Which orbitals need the T2′ condition

Example 1: aminoborane, in 6-31G

Aminoborane (BH₄N, SMILES BN). Its nuclei are fixed at these points, in Å:
B 0 0 0.774
N 0 0 −0.604
H3 0 −1.025 1.341
H4 0 1.025 1.341
H5 0 0.836 −1.164
H6 0 −0.836 −1.164
We keep 12 electrons in 24 localized RHF/6-31G orbitals, and freeze 4 core electrons. Filled in Hartree–Fock: 1 = σ(B–N), 2 = πx(B–N), 3 = σ(B–H3), 4 = σ(B–H4), 5 = σ(N–H5), 6 = σ(N–H6). Empty: 7 = σ*(B–N), 8 = πx*(B–N), 9 = σ*(B–H3), 10 = σ*(B–H4), 11 = σ*(N–H5), 12 = σ*(N–H6). Outer (empty, and beyond the valence shells): 13–16 = s, px, py, pz on B; 17–20 = s, px, py, pz on N; 21 = s on H3; 22 = s on H4; 23 = s on H5; 24 = s on H6.

H is the Hamiltonian in these orbitals, defined by its integrals rounded to doubles, and E₀ is its lowest singlet energy, in this finite basis and not the continuum. Energies are in millihartree, measured from the Hartree–Fock energy, rounded to −81.46180 hartree. Hartree–Fock means the solution that our iterations reach, which need not be the lowest. Bounds are proved, rounding errors included, and other numbers are only computed. The bounds are rounded outwards, and the windows between them come from the printed numbers, as do percentages. A solve can stop short of its optimum, usually by under 0.1 millihartree, so two solves of the same program can differ slightly.

A lower bound L comes from a semidefinite program that writes H − L as a sum of squares, plus terms that vanish at this electron number and spin. The P, Q and G conditions supply the squares O†O in which O is a sum of terms a_p a_q (P), of terms a†_p a†_q (Q), or of terms a†_p a_q and a constant (G). The T2′ condition supplies (C + u)†(C + u) + (C + v)(C + v)†, whose three-body parts cancel. Here C is a sum of cubic terms a†_p a_q a_r, and u and v are sums of single annihilators. We use the doublet part of T2′, in which C has spin ½ and is a sum of terms E_pq a_r, where E_pq = a†_p↑ a_q↑ + a†_p↓ a_q↓. The dual program minimizes the energy over one- and two-electron density matrices that give the vanishing terms a zero mean and no allowed square a negative one. No real state need have these relaxed density matrices. A square's mean is a quadratic form in its coefficients, so each condition says that this form's matrix has no negative eigenvalue. To write it, we normal-order the terms with respect to Hartree–Fock, and count distinct products of spin-orbital operators as orthonormal.

An upper bound comes from a trial state, for which we try two or more choices of orbitals and starting point, suggested by a rough solve with T2′, and keep the most promising. Apart from the bound, we compute the state's second-order perturbation correction, from a random sample of its terms if there are too many to sum.

A selected-CI trial state of about 1.8 million determinants in localized orbitals gives E₀ ≤ −191.1, and second-order perturbation theory would lower its energy by 0.27. P, Q and G give E₀ ≥ −240.6, so the window between the bounds is 49.5 wide.

The whole T2′ matrix has rows for 24³ = 13824 index triples pqr. It gives E₀ ≥ −192.7, a window of 1.6. To see which orbitals it needs, we now allow only the triples with at least two indices in a set A, and let u and v range over all orbitals. Each round tries adding each group of orbitals to A, and keeps the change that gains most. Where two tries are the same up to symmetry, we may solve just one. We stop once we have 94% of the whole matrix's gain or 70% of its triples, or when only one group is left. A group's change in occupation is the sum of |occupation − Hartree–Fock occupation| over its orbitals.
group | orbitals | change in occupation in the trial state | in the relaxed density matrices of P, Q and G
σ(B–N) | 1, 7 | 0.045 | 0.059
πx(B–N) | 2, 8 | 0.088 | 0.139
σ(B–H3) | 3, 9 | 0.045 | 0.066
σ(B–H4) | 4, 10 | 0.045 | 0.066
σ(N–H5) | 5, 11 | 0.051 | 0.065
σ(N–H6) | 6, 12 | 0.051 | 0.065
outer s(B) | 13 | 0.003 | 0.005
outer p(B) | 14–16 | 0.009 | 0.014
outer s(N) | 17 | 0.002 | 0.003
outer p(N) | 18–20 | 0.018 | 0.023
outer(H) | 21–24 | 0.011 | 0.015

Before trying a change, we find the lowest and the fifth-lowest eigenvalue of the enlarged T2′ matrix at the present relaxed density matrices, in thousandths. A negative eigenvalue is a violation, and any above −0.05 is shown as 0. We also find the excess pair energy: how much lower the relaxed density matrices put the mean of H's double excitations ij → ab, from occupied to empty orbitals, than the trial state does. It counts the excitations whose four indices would contain an allowed triple for the first time. We leave it out where it is negligible for every change, and altogether if the relaxed one-electron density matrix, with either none or all of the triples, is far from the trial state's.

Round 1, with A empty.
change | new triples | lowest eigenvalue | fifth | excess pair energy
σ(B–N) | 272 | −2.6 | −1.8 | 11.5
πx(B–N) | 272 | −7.5 | −2.7 | 13.7
σ(B–H3) | 272 | −2.5 | −0.7 | 5.9
σ(B–H4) | 272 | −2.5 | −0.7 | 5.9
σ(N–H5) | 272 | −2.9 | −1.5 | 7.0
σ(N–H6) | 272 | −2.9 | −1.5 | 7.0
outer s(B) | 70 | 0 | 0 | 0.1
outer p(B) | 594 | 0 | 0 | 0.7
outer s(N) | 70 | 0 | 0 | 0.5
outer p(N) | 594 | 0 | 0 | 2.2
outer(H) | 1024 | 0 | 0 | 1.4
Gains (here and below, from the unrounded bounds), largest first: πx(B–N) 0.59, σ(N–H5) 0.45, σ(N–H6) 0.45, σ(B–N) 0.38, σ(B–H3) 0.24, σ(B–H4) 0.24, outer s(B) 0.00, outer p(B) 0.00, outer s(N) 0.00, outer p(N) 0.00, outer(H) 0.00.
We add πx(B–N), which allows 2³ + 3·2²·22 = 272 triples and gives E₀ ≥ −240.0, a window of 48.9.

Round 2, with A = {2, 8}.
change | new triples | lowest eigenvalue | fifth | excess pair energy
σ(B–N) | 752 | −4.9 | −3.5 | 9.8
σ(B–H3) | 752 | −5.4 | −3.9 | 5.1
σ(B–H4) | 752 | −5.4 | −3.9 | 5.1
σ(N–H5) | 752 | −5.2 | −3.8 | 7.3
σ(N–H6) | 752 | −5.2 | −3.8 | 7.3
outer s(B) | 322 | −0.5 | −0.1 | 0.2
outer p(B) | 1278 | −1.4 | −0.9 | 1.5
outer s(N) | 322 | −1.0 | −0.1 | 0.7
outer p(N) | 1278 | −3.9 | −2.9 | 5.0
outer(H) | 1888 | −0.8 | −0.6 | 1.5
Gains, largest first: σ(N–H5) 3.2, σ(N–H6) 3.2, σ(B–N) 2.5, σ(B–H3) 2.1, σ(B–H4) 2.1, outer p(N) 2.0, outer p(B) 0.47, outer(H) 0.34, outer s(N) 0.09, outer s(B) 0.07.
We add σ(N–H5), which allows 4³ + 3·4²·20 = 1024 triples and gives E₀ ≥ −236.8, a window of 45.7.

Round 3, with A = {2, 5, 8, 11}.
change | new triples | lowest eigenvalue | fifth | excess pair energy
σ(B–N) | 1136 | −8.7 | −5.4 | 11.9
σ(B–H3) | 1136 | −6.0 | −4.3 | 6.0
σ(B–H4) | 1136 | −6.0 | −4.1 | 5.9
σ(N–H6) | 1136 | −8.8 | −5.3 | 10.4
outer s(B) | 526 | −0.8 | −0.4 | 0.4
outer p(B) | 1818 | −1.6 | −1.1 | 2.0
outer s(N) | 526 | −0.9 | −0.4 | 0.8
outer p(N) | 1818 | −3.5 | −2.6 | 4.2
outer(H) | 2560 | −1.3 | −0.9 | 1.3
Gains, largest first: σ(N–H6) 9.4, σ(B–N) 7.9, outer p(N) 4.6, σ(B–H3) 3.7, σ(B–H4) 3.7, outer(H) 1.4, outer p(B) 1.3, outer s(N) 0.52, outer s(B) 0.35.
We add σ(N–H6), which allows 6³ + 3·6²·18 = 2160 triples and gives E₀ ≥ −227.4, a window of 36.3.

Round 4, with A = {2, 5, 6, 8, 11, 12}.
change | new triples | lowest eigenvalue | fifth | excess pair energy
σ(B–N) | 1424 | −5.9 | −4.3 | 9.3
σ(B–H3) | 1424 | −6.0 | −4.3 | 6.1
σ(B–H4) | 1424 | −6.0 | −4.3 | 6.1
outer s(B) | 682 | −0.9 | −0.5 | 0.3
outer p(B) | 2214 | −1.8 | −1.2 | 1.9
outer s(N) | 682 | −0.8 | −0.4 | 0.6
outer p(N) | 2214 | −3.2 | −2.3 | 2.5
outer(H) | 3040 | −1.5 | −0.9 | 1.0
Gains, largest first: σ(B–N) 11.8, outer p(N) 5.6, σ(B–H3) 5.3, σ(B–H4) 5.3, outer(H) 2.3, outer p(B) 2.2, outer s(N) 1.0, outer s(B) 0.66.
We add σ(B–N), which allows 8³ + 3·8²·16 = 3584 triples and gives E₀ ≥ −215.7, a window of 24.6.

Round 5, with A = {1, 2, 5–8, 11, 12}.
change | new triples | lowest eigenvalue | fifth | excess pair energy
σ(B–H3) | 1616 | −8.0 | −5.0 | 6.2
σ(B–H4) | 1616 | −8.0 | −5.0 | 6.2
outer s(B) | 790 | −0.9 | −0.5 | 0.6
outer p(B) | 2466 | −1.8 | −1.0 | 1.6
outer s(N) | 790 | −0.6 | −0.3 | 0.1
outer p(N) | 2466 | −2.4 | −1.5 | 1.1
outer(H) | 3328 | −1.7 | −1.0 | 0.9
Gains, largest first: σ(B–H3) 8.5, σ(B–H4) 8.5, outer p(N) 3.9, outer p(B) 2.9, outer(H) 2.9, outer s(B) 1.0, outer s(N) 1.0.
We add σ(B–H3), which allows 10³ + 3·10²·14 = 5200 triples and gives E₀ ≥ −207.2, a window of 16.1.

Round 6, with A = {1–3, 5–9, 11, 12}.
change | new triples | lowest eigenvalue | fifth | excess pair energy
σ(B–H4) | 1712 | −5.4 | −3.5 | 3.4
outer s(B) | 850 | −1.0 | −0.5 | 0.4
outer p(B) | 2574 | −1.7 | −0.9 | 1.0
outer s(N) | 850 | −0.5 | −0.3 | 0.1
outer p(N) | 2574 | −2.0 | −1.1 | 0.6
outer(H) | 3424 | −1.6 | −1.1 | 0.5
Gains, largest first: σ(B–H4) 9.3, outer p(N) 3.4, outer p(B) 3.2, outer(H) 3.2, outer s(B) 1.3, outer s(N) 1.0.
We add σ(B–H4), which allows 12³ + 3·12²·12 = 6912 triples and gives E₀ ≥ −197.9, a window of 6.8.

Round 7, with A = {1–12}.
change | new triples | lowest eigenvalue | fifth
outer s(B) | 862 | −0.8 | −0.2
outer p(B) | 2538 | −1.2 | −0.5
outer s(N) | 862 | −0.5 | −0.2
outer p(N) | 2538 | −0.8 | −0.6
outer(H) | 3328 | −1.4 | −0.7
Gains, largest first: outer(H) 2.4, outer p(N) 2.1, outer p(B) 1.9, outer s(B) 0.91, outer s(N) 0.78.
We add outer(H), which allows 16³ + 3·16²·8 = 10240 triples and gives E₀ ≥ −195.5, a window of 4.4.

So 74% of the triples gain 45.1 of the possible 47.9, or 94%.

Example 2: aminoborane with the three bonds at B each 16° out of plane, in 6-31G

The definitions and methods carry over from above, with every symbol now referring to this example.

Aminoborane (BH₄N, SMILES BN), with the three bonds at B each 16° out of plane. Its nuclei are fixed at these points, in Å:
B 0.765 0.209 0
N −0.587 −0.057 0
H3 1.28 −0.16 −0.986
H4 1.28 −0.16 0.986
H5 −1.137 −0.164 0.836
H6 −1.137 −0.164 −0.836
We keep 12 electrons in 24 localized RHF/6-31G orbitals, and freeze 4 core electrons. Filled in Hartree–Fock: 1 = σ(B–N), 2 = π(B–N), 3 = σ(B–H3), 4 = σ(B–H4), 5 = σ(N–H5), 6 = σ(N–H6). Empty: 7 = σ*(B–N), 8 = π*(B–N), 9 = σ*(B–H3), 10 = σ*(B–H4), 11 = σ*(N–H5), 12 = σ*(N–H6). Outer (empty, and beyond the valence shells): 13–16 = s, px, py, pz on B; 17–20 = s, px, py, pz on N; 21 = s on H3; 22 = s on H4; 23 = s on H5; 24 = s on H6.

Energies are in millihartree, measured from the Hartree–Fock energy, rounded to −81.43091 hartree.

A selected-CI trial state of about 500,000 determinants in localized orbitals gives E₀ ≤ −195.4, and second-order perturbation theory would lower its energy by 1.1. P, Q and G give E₀ ≥ −246.8, so the window between the bounds is 51.4 wide.

The whole T2′ matrix has rows for 24³ = 13824 index triples pqr. It gives E₀ ≥ −197.9, a window of 2.5. To see which orbitals it needs, we now allow only the triples with all three indices in a set A, and let u and v range over all orbitals.
group | orbitals | change in occupation in the trial state | in the relaxed density matrices of P, Q and G
σ(B–N) | 1, 7 | 0.045 | 0.060
π(B–N) | 2, 8 | 0.103 | 0.162
σ(B–H3) | 3, 9 | 0.049 | 0.071
σ(B–H4) | 4, 10 | 0.049 | 0.071
σ(N–H5) | 5, 11 | 0.051 | 0.066
σ(N–H6) | 6, 12 | 0.051 | 0.066
outer(B) | 13–16 | 0.012 | 0.019
outer(N) | 17–20 | 0.020 | 0.027
outer(H) | 21–24 | 0.011 | 0.015

We start with π(B–N) and σ(N–H6), where the trial state changes the occupations most. That allows 4³ = 64 triples and gives E₀ ≥ −246.7, a window of 51.3.

Round 1, with A = {2, 6, 8, 12}.
change | new triples | lowest eigenvalue | fifth | excess pair energy
σ(B–N) | 152 | −1.8 | −1.2 | 10.1
σ(B–H3) | 152 | −1.7 | −0.7 | 5.2
σ(B–H4) | 152 | −1.9 | −1.1 | 5.0
σ(N–H5) | 152 | −4.0 | −2.6 | 8.6
outer(B) | 448 | −0.5 | 0 | 1.1
outer(N) | 448 | −1.4 | −0.4 | 4.0
outer(H) | 448 | −0.9 | 0 | 1.3
Gains (here and below, from the unrounded bounds), largest first: σ(N–H5) 0.97, σ(B–N) 0.35, outer(N) 0.28, σ(B–H4) 0.13, σ(B–H3) 0.08, outer(H) 0.07, outer(B) 0.04.
We add σ(N–H5), which allows 6³ = 216 triples and gives E₀ ≥ −245.8, a window of 50.4.

Round 2, with A = {2, 5, 6, 8, 11, 12}.
change | new triples | lowest eigenvalue | fifth | excess pair energy
σ(B–N) | 296 | −9.0 | −5.4 | 10.6
σ(B–H3) | 296 | −3.4 | −1.9 | 5.2
σ(B–H4) | 296 | −3.4 | −1.9 | 5.2
outer(B) | 784 | −0.9 | −0.4 | 1.2
outer(N) | 784 | −3.4 | −1.8 | 5.7
outer(H) | 784 | −1.3 | −0.7 | 2.1
Gains, largest first: σ(B–N) 3.9, outer(N) 2.5, outer(H) 0.79, σ(B–H3) 0.53, σ(B–H4) 0.53, outer(B) 0.34.
We add σ(B–N), which allows 8³ = 512 triples and gives E₀ ≥ −241.9, a window of 46.5.

Round 3, with A = {1, 2, 5–8, 11, 12}.
change | new triples | lowest eigenvalue | fifth | excess pair energy
σ(B–H3) | 488 | −7.9 | −4.9 | 7.7
σ(B–H4) | 488 | −7.9 | −4.9 | 7.7
outer(B) | 1216 | −1.9 | −1.3 | 2.5
outer(N) | 1216 | −4.9 | −3.1 | 7.0
outer(H) | 1216 | −1.7 | −1.2 | 2.3
Gains, largest first: outer(N) 8.0, σ(B–H3) 2.8, σ(B–H4) 2.8, outer(H) 1.9, outer(B) 1.5.
We add outer(N), which allows 12³ = 1728 triples and gives E₀ ≥ −233.9, a window of 38.5.

Round 4, with A = {1, 2, 5–8, 11, 12, 17–20}.
change | new triples | lowest eigenvalue | fifth | excess pair energy
σ(B–H3) | 1016 | −9.5 | −6.1 | 7.8
σ(B–H4) | 1016 | −9.5 | −6.1 | 7.8
outer(B) | 2368 | −2.4 | −1.7 | 2.4
outer(H) | 2368 | −2.3 | −1.6 | 2.1
Gains, largest first: σ(B–H3) 5.2, σ(B–H4) 5.2, outer(H) 4.2, outer(B) 3.5.
We add σ(B–H3), which allows 14³ = 2744 triples and gives E₀ ≥ −228.6, a window of 33.2.

Round 5, with A = {1–3, 5–9, 11, 12, 17–20}.
change | new triples | lowest eigenvalue | fifth | excess pair energy
σ(B–H4) | 1352 | −14.8 | −8.6 | 6.4
outer(B) | 3088 | −3.2 | −1.9 | 3.3
outer(H) | 3088 | −2.5 | −2.1 | 2.6
Gains, largest first: σ(B–H4) 11.8, outer(B) 5.5, outer(H) 5.5.
We add σ(B–H4), which allows 16³ = 4096 triples and gives E₀ ≥ −216.9, a window of 21.5.

Round 6, with A = {1–12, 17–20}.
change | new triples | lowest eigenvalue | fifth | excess pair energy
outer(B) | 3904 | −4.3 | −2.3 | 3.4
outer(H) | 3904 | −2.8 | −2.3 | 2.7
Gains, largest first: outer(B) 9.4, outer(H) 7.5.
We add outer(B), which allows 20³ = 8000 triples and gives E₀ ≥ −207.4, a window of 12.0.

So 58% of the triples gain 39.4 of the possible 48.9, or 81%.

Example 3: aminoborane with its B–N bond stretched to 2.10 Å, in 6-31G

The definitions and methods carry over from above, with every symbol now referring to this example.

Aminoborane (BH₄N, SMILES BN), with its B–N bond stretched from 1.38 to 2.10 Å. Its nuclei are fixed at these points, in Å:
B 0 0 1.18
N 0 0 −0.92
H3 0 −1.025 1.747
H4 0 1.025 1.747
H5 0 0.836 −1.48
H6 0 −0.836 −1.48
We keep 12 electrons in 24 localized RHF/6-31G orbitals, and freeze 4 core electrons. Filled in Hartree–Fock: 1 = σ(B–N), 2 = σ(B–H3), 3 = σ(B–H4), 4 = px(N), 5 = σ(N–H5), 6 = σ(N–H6). Empty: 7 = px(B), 8 = σ*(B–N), 9 = σ*(B–H3), 10 = σ*(B–H4), 11 = σ*(N–H5), 12 = σ*(N–H6). Outer (empty, and beyond the valence shells): 13–16 = s, px, py, pz on B; 17–20 = s, px, py, pz on N; 21 = s on H3; 22 = s on H4; 23 = s on H5; 24 = s on H6.

Energies are in millihartree, measured from the Hartree–Fock energy, rounded to −81.31715 hartree.

A selected-CI trial state of about 500,000 determinants in natural orbitals gives E₀ ≤ −207.7, and second-order perturbation theory would lower its energy by 0.79. P, Q and G give E₀ ≥ −262.0, so the window between the bounds is 54.3 wide.

The whole T2′ matrix has rows for 24³ = 13824 index triples pqr. It gives E₀ ≥ −210.7, a window of 3.0. To see which orbitals it needs, we now allow only the triples with all three indices in a set A, and let u and v range over all orbitals. Each round tries adding each group of orbitals to A, and also loosening the rule so that a triple needs one index fewer in A, and keeps the change that gains most per new triple.
group | orbitals | change in occupation in the trial state | in the relaxed density matrices of P, Q and G
σ(B–N) | 1, 8 | 0.138 | 0.171
B–H bonds | 2, 3, 9, 10 | 0.097 | 0.146
px(N) | 4 | 0.100 | 0.186
N–H bonds | 5, 6, 11, 12 | 0.111 | 0.146
px(B) | 7 | 0.084 | 0.150
outer s(B) | 13 | 0.003 | 0.005
outer p(B) | 14–16 | 0.009 | 0.014
outer s(N) | 17 | 0.004 | 0.005
outer p(N) | 18–20 | 0.026 | 0.033
outer(H) | 21–24 | 0.011 | 0.016

We start with σ(B–N) and N–H bonds, where the trial state changes the occupations most. That allows 6³ = 216 triples and gives E₀ ≥ −258.7, a window of 51.0.

Round 1, with A = {1, 5, 6, 8, 11, 12}.
change | new triples | lowest eigenvalue | fifth | excess pair energy
B–H bonds | 784 | −13.7 | −10.5 | 10.1
px(N) | 127 | −3.3 | −0.8 | 6.5
px(B) | 127 | −3.6 | −1.3 | 4.7
outer s(B) | 127 | −0.4 | −0.2 | 0.1
outer p(B) | 513 | −0.7 | −0.4 | 0.6
outer s(N) | 127 | −1.3 | −0.9 | 2.0
outer p(N) | 513 | −3.0 | −1.9 | 7.0
outer(H) | 784 | −2.0 | −1.4 | 1.8
looser rule | 1944 | −7.1 | −6.3 | 15.0
Gains (here and below, from the unrounded bounds), largest first: looser rule 8.9, B–H bonds 5.6, outer p(N) 2.6, px(N) 1.8, outer(H) 1.8, px(B) 0.96, outer s(N) 0.80, outer p(B) 0.30, outer s(B) 0.11.
We add px(N), which allows 7³ = 343 triples and gives E₀ ≥ −256.9, a window of 49.2.

Round 2, with A = {1, 4–6, 8, 11, 12}.
change | new triples | lowest eigenvalue | fifth | excess pair energy
B–H bonds | 988 | −15.6 | −11.4 | 11.5
px(B) | 169 | −5.4 | −3.4 | 2.8
outer s(B) | 169 | −0.3 | −0.1 | 0.2
outer p(B) | 657 | −0.8 | −0.5 | 0.8
outer s(N) | 169 | −1.3 | −0.8 | 3.4
outer p(N) | 657 | −4.9 | −2.8 | 6.1
outer(H) | 988 | −2.0 | −1.1 | 2.7
looser rule | 2499 | −11.7 | −8.0 | 13.1
Gains, largest first: looser rule 18.8, B–H bonds 6.5, outer p(N) 5.6, outer(H) 2.4, px(B) 1.3, outer s(N) 1.0, outer p(B) 0.45, outer s(B) 0.13.
We add outer p(N), which allows 10³ = 1000 triples and gives E₀ ≥ −251.3, a window of 43.6.

Round 3, with A = {1, 4–6, 8, 11, 12, 18–20}.
change | new triples | lowest eigenvalue | fifth | excess pair energy
B–H bonds | 1744 | −17.4 | −12.4 | 11.8
px(B) | 331 | −5.9 | −3.7 | 2.9
outer s(B) | 331 | −0.4 | −0.2 | 0.1
outer p(B) | 1197 | −0.9 | −0.5 | 0.9
outer s(N) | 331 | −2.0 | −0.9 | 1.5
outer(H) | 1744 | −2.4 | −1.4 | 2.4
looser rule | 4200 | −12.0 | −8.2 | 8.4
Gains, largest first: looser rule 18.0, B–H bonds 9.3, outer(H) 4.0, outer s(N) 3.5, px(B) 2.7, outer p(B) 0.95, outer s(B) 0.28.
We add outer s(N), which allows 11³ = 1331 triples and gives E₀ ≥ −247.8, a window of 40.1.

Round 4, with A = {1, 4–6, 8, 11, 12, 17–20}.
change | new triples | lowest eigenvalue | fifth | excess pair energy
B–H bonds | 2044 | −17.7 | −12.7 | 11.8
px(B) | 397 | −6.2 | −3.8 | 2.9
outer s(B) | 397 | −0.5 | −0.2 | 0.1
outer p(B) | 1413 | −1.1 | −0.6 | 0.8
outer(H) | 2044 | −2.7 | −1.6 | 2.4
looser rule | 4719 | −12.0 | −8.3 | 7.3
Gains, largest first: looser rule 15.3, B–H bonds 10.5, outer(H) 4.9, px(B) 3.6, outer p(B) 1.2, outer s(B) 0.41.
We add px(B), which allows 12³ = 1728 triples and gives E₀ ≥ −244.2, a window of 36.5.

Round 5, with A = {1, 4–8, 11, 12, 17–20}.
change | new triples | lowest eigenvalue | fifth | excess pair energy
B–H bonds | 2368 | −26.5 | −16.6 | 13.3
outer s(B) | 469 | −0.6 | −0.3 | 0.2
outer p(B) | 1647 | −1.6 | −1.0 | 0.7
outer(H) | 2368 | −2.7 | −2.1 | 2.2
looser rule | 5184 | −15.5 | −9.4 | 8.1
Gains, largest first: looser rule 15.0, B–H bonds 14.9, outer(H) 5.9, outer p(B) 1.9, outer s(B) 0.64.
We add B–H bonds, which allows 16³ = 4096 triples and gives E₀ ≥ −229.4, a window of 21.7.

Round 6, with A = {1–12, 17–20}.
change | new triples | lowest eigenvalue | fifth | excess pair energy
outer s(B) | 817 | −1.6 | −0.7 | 1.3
outer p(B) | 2763 | −2.9 | −1.7 | 2.3
outer(H) | 3904 | −3.1 | −2.4 | 3.3
looser rule | 6144 | −5.5 | −3.5 | 5.3
Gains, largest first: looser rule 14.8, outer(H) 8.7, outer p(B) 5.5, outer s(B) 2.0.
We add outer s(B), which allows 17³ = 4913 triples and gives E₀ ≥ −227.4, a window of 19.7.

Round 7, with A = {1–13, 17–20}.
change | new triples | lowest eigenvalue | fifth | excess pair energy
outer p(B) | 3087 | −3.2 | −2.0 | 1.8
outer(H) | 4348 | −3.1 | −2.3 | 3.2
looser rule | 6069 | −4.9 | −3.0 | 4.4
Gains, largest first: looser rule 13.8, outer(H) 9.0, outer p(B) 6.3.
We loosen the rule to at least two indices in A, which allows 17³ + 3·17²·7 = 10982 triples and gives E₀ ≥ −213.5, a window of 5.8.

So 79% of the triples gain 48.5 of the possible 51.3, or 95%.

Example 4: chloramine with its N–H4 bond stretched to 1.35 Å, in 6-31G

The definitions and methods carry over from above, with every symbol now referring to this example.

Chloramine (ClH₂N, SMILES NCl), with its N–H4 bond stretched from 1.02 to 1.35 Å. Its nuclei are fixed at these points, in Å:
N 0.137 −0.035 −1.109
Cl −0.006 −0.003 0.633
H3 −0.432 −0.813 −1.433
H4 −0.423 1.107 −1.562
We keep 14 electrons in 20 localized RHF/6-31G orbitals, and freeze 12 core electrons. Filled in Hartree–Fock: 1 = sp(N), 2 = σ(N–Cl), 3 = σ(N–H3), 4 = σ(N–H4), 5 = s(Cl), 6 = p(Cl), 7 = p′(Cl). Empty: 8 = σ*(N–Cl), 9 = σ*(N–H3), 10 = σ*(N–H4). Outer (empty, and beyond the valence shells): 11–14 = s, px, py, pz on N; 15–18 = s, px, py, pz on Cl; 19 = s on H3; 20 = s on H4.

Energies are in millihartree, measured from the Hartree–Fock energy, rounded to −514.93484 hartree.

A selected-CI trial state of about 500,000 determinants in localized orbitals gives E₀ ≤ −191.3, and second-order perturbation theory would lower its energy by 0.52. P, Q and G give E₀ ≥ −237.2, so the window between the bounds is 45.9 wide.

The whole T2′ matrix has rows for 20³ = 8000 index triples pqr. It gives E₀ ≥ −193.1, a window of 1.8. To see which orbitals it needs, we now allow only the triples with at least one index in a set A, and let u and v range over all orbitals. Each round tries adding each group of orbitals to A, and keeps the change that gains most per new triple.
group | orbitals | change in occupation in the trial state | in the relaxed density matrices of P, Q and G
sp(N) | 1 | 0.028 | 0.057
σ(N–Cl) | 2, 8 | 0.113 | 0.142
σ(N–H3) | 3, 9 | 0.053 | 0.072
σ(N–H4) | 4, 10 | 0.130 | 0.159
s(Cl) | 5 | 0.013 | 0.019
p(Cl) | 6 | 0.013 | 0.023
p′(Cl) | 7 | 0.013 | 0.026
outer s(N) | 11 | 0.006 | 0.008
outer p(N) | 12–14 | 0.022 | 0.032
outer s(Cl) | 15 | 0.007 | 0.013
outer p(Cl) | 16–18 | 0.025 | 0.035
outer(H3) | 19 | 0.002 | 0.004
outer(H4) | 20 | 0.001 | 0.003

Round 1, with A empty.
change | new triples | lowest eigenvalue | fifth | excess pair energy
sp(N) | 1141 | −7.6 | −4.3 | 11.8
σ(N–Cl) | 2168 | −16.0 | −10.1 | 22.6
σ(N–H3) | 2168 | −12.3 | −9.2 | 16.5
σ(N–H4) | 2168 | −15.3 | −11.0 | 16.4
s(Cl) | 1141 | −6.2 | −3.1 | 8.9
p(Cl) | 1141 | −3.1 | −1.9 | 6.6
p′(Cl) | 1141 | −2.8 | −1.8 | 6.0
outer s(N) | 1141 | −0.9 | −0.6 | 3.9
outer p(N) | 3087 | −2.9 | −2.2 | 14.4
outer s(Cl) | 1141 | −2.9 | −1.8 | 5.6
outer p(Cl) | 3087 | −5.0 | −3.0 | 10.8
outer(H3) | 1141 | −1.9 | −1.2 | 1.8
outer(H4) | 1141 | −1.6 | −0.7 | 0.6
Gains (here and below, from the unrounded bounds), largest first: σ(N–Cl) 12.2, σ(N–H3) 10.2, σ(N–H4) 9.7, outer p(Cl) 4.7, outer p(N) 4.3, sp(N) 3.7, s(Cl) 2.8, p(Cl) 1.3, p′(Cl) 1.2, outer(H3) 0.92, outer s(Cl) 0.82, outer(H4) 0.57, outer s(N) 0.38.
We add σ(N–Cl), which allows 20³ − 18³ = 2168 triples and gives E₀ ≥ −225.0, a window of 33.7.

Round 2, with A = {2, 8}.
change | new triples | lowest eigenvalue | fifth | excess pair energy
sp(N) | 919 | −8.9 | −4.0 | 5.7
σ(N–H3) | 1736 | −10.8 | −6.7 | 8.3
σ(N–H4) | 1736 | −12.9 | −7.8 | 8.5
s(Cl) | 919 | −5.0 | −2.5 | 4.1
p(Cl) | 919 | −3.6 | −2.1 | 3.3
p′(Cl) | 919 | −3.7 | −1.9 | 3.0
outer s(N) | 919 | −2.0 | −1.1 | 2.6
outer p(N) | 2457 | −5.1 | −2.5 | 7.9
outer s(Cl) | 919 | −3.3 | −1.8 | 3.7
outer p(Cl) | 2457 | −5.6 | −2.9 | 5.5
outer(H3) | 919 | −1.6 | −1.1 | 1.1
outer(H4) | 919 | −1.2 | −0.6 | 0.4
Gains, largest first: σ(N–H4) 12.8, σ(N–H3) 12.6, outer p(N) 8.9, sp(N) 8.6, outer p(Cl) 7.7, s(Cl) 4.9, p(Cl) 4.2, p′(Cl) 4.0, outer s(Cl) 3.9, outer s(N) 3.0, outer(H3) 1.8, outer(H4) 1.1.
We add sp(N), which allows 20³ − 17³ = 3087 triples and gives E₀ ≥ −216.3, a window of 25.0.

Round 3, with A = {1, 2, 8}.
change | new triples | lowest eigenvalue | fifth | excess pair energy
σ(N–H3) | 1538 | −7.9 | −5.1 | 5.9
σ(N–H4) | 1538 | −10.9 | −5.5 | 5.7
s(Cl) | 817 | −4.2 | −2.1 | 3.8
p(Cl) | 817 | −3.0 | −1.6 | 3.0
p′(Cl) | 817 | −2.9 | −1.5 | 2.8
outer s(N) | 817 | −1.3 | −0.9 | 1.3
outer p(N) | 2169 | −2.9 | −2.0 | 4.2
outer s(Cl) | 817 | −3.0 | −1.7 | 3.2
outer p(Cl) | 2169 | −4.8 | −2.5 | 4.8
outer(H3) | 817 | −1.5 | −1.0 | 0.8
outer(H4) | 817 | −1.1 | −0.5 | 0.3
Gains, largest first: σ(N–H4) 10.4, σ(N–H3) 10.1, outer p(Cl) 6.9, outer p(N) 6.6, s(Cl) 4.5, p(Cl) 4.0, p′(Cl) 3.7, outer s(Cl) 3.6, outer s(N) 2.5, outer(H3) 1.8, outer(H4) 1.0.
We add σ(N–H4), which allows 20³ − 15³ = 4625 triples and gives E₀ ≥ −206.0, a window of 14.7.

Round 4, with A = {1, 2, 4, 8, 10}.
change | new triples | lowest eigenvalue | fifth | excess pair energy
σ(N–H3) | 1178 | −5.4 | −2.0 | 2.9
s(Cl) | 631 | −3.4 | −1.8 | 3.2
p(Cl) | 631 | −2.1 | −1.1 | 2.3
p′(Cl) | 631 | −2.1 | −1.1 | 2.3
outer s(N) | 631 | −0.7 | −0.5 | 0.7
outer p(N) | 1647 | −1.6 | −1.1 | 1.7
outer s(Cl) | 631 | −2.5 | −1.4 | 2.6
outer p(Cl) | 1647 | −3.9 | −1.8 | 3.9
outer(H3) | 631 | −1.1 | −0.6 | 0.5
outer(H4) | 631 | −0.2 | −0.1 | 0.1
Gains, largest first: σ(N–H3) 6.2, outer p(Cl) 5.6, s(Cl) 3.8, outer p(N) 3.5, p(Cl) 3.0, p′(Cl) 3.0, outer s(Cl) 3.0, outer s(N) 1.4, outer(H3) 1.4, outer(H4) 0.21.
We add s(Cl), which allows 20³ − 14³ = 5256 triples and gives E₀ ≥ −202.2, a window of 10.9.

Round 5, with A = {1, 2, 4, 5, 8, 10}.
change | new triples | lowest eigenvalue | fifth | excess pair energy
σ(N–H3) | 1016 | −4.7 | −1.8 | 2.6
p(Cl) | 547 | −1.4 | −0.9 | 1.4
p′(Cl) | 547 | −1.2 | −0.9 | 1.3
outer s(N) | 547 | −0.7 | −0.4 | 0.4
outer p(N) | 1413 | −1.5 | −1.1 | 1.4
outer s(Cl) | 547 | −2.0 | −1.0 | 0.8
outer p(Cl) | 1413 | −1.8 | −1.1 | 0.9
outer(H3) | 547 | −0.9 | −0.5 | 0.5
outer(H4) | 547 | −0.1 | −0.1 | 0.0
Gains, largest first: σ(N–H3) 5.6, outer p(Cl) 3.1, outer p(N) 2.8, p(Cl) 2.2, p′(Cl) 2.1, outer s(Cl) 1.9, outer(H3) 1.3, outer s(N) 1.1, outer(H4) 0.18.
We add σ(N–H3), which allows 20³ − 12³ = 6272 triples and gives E₀ ≥ −196.6, a window of 5.3.

So 78% of the triples gain 40.6 of the possible 44.1, or 92%.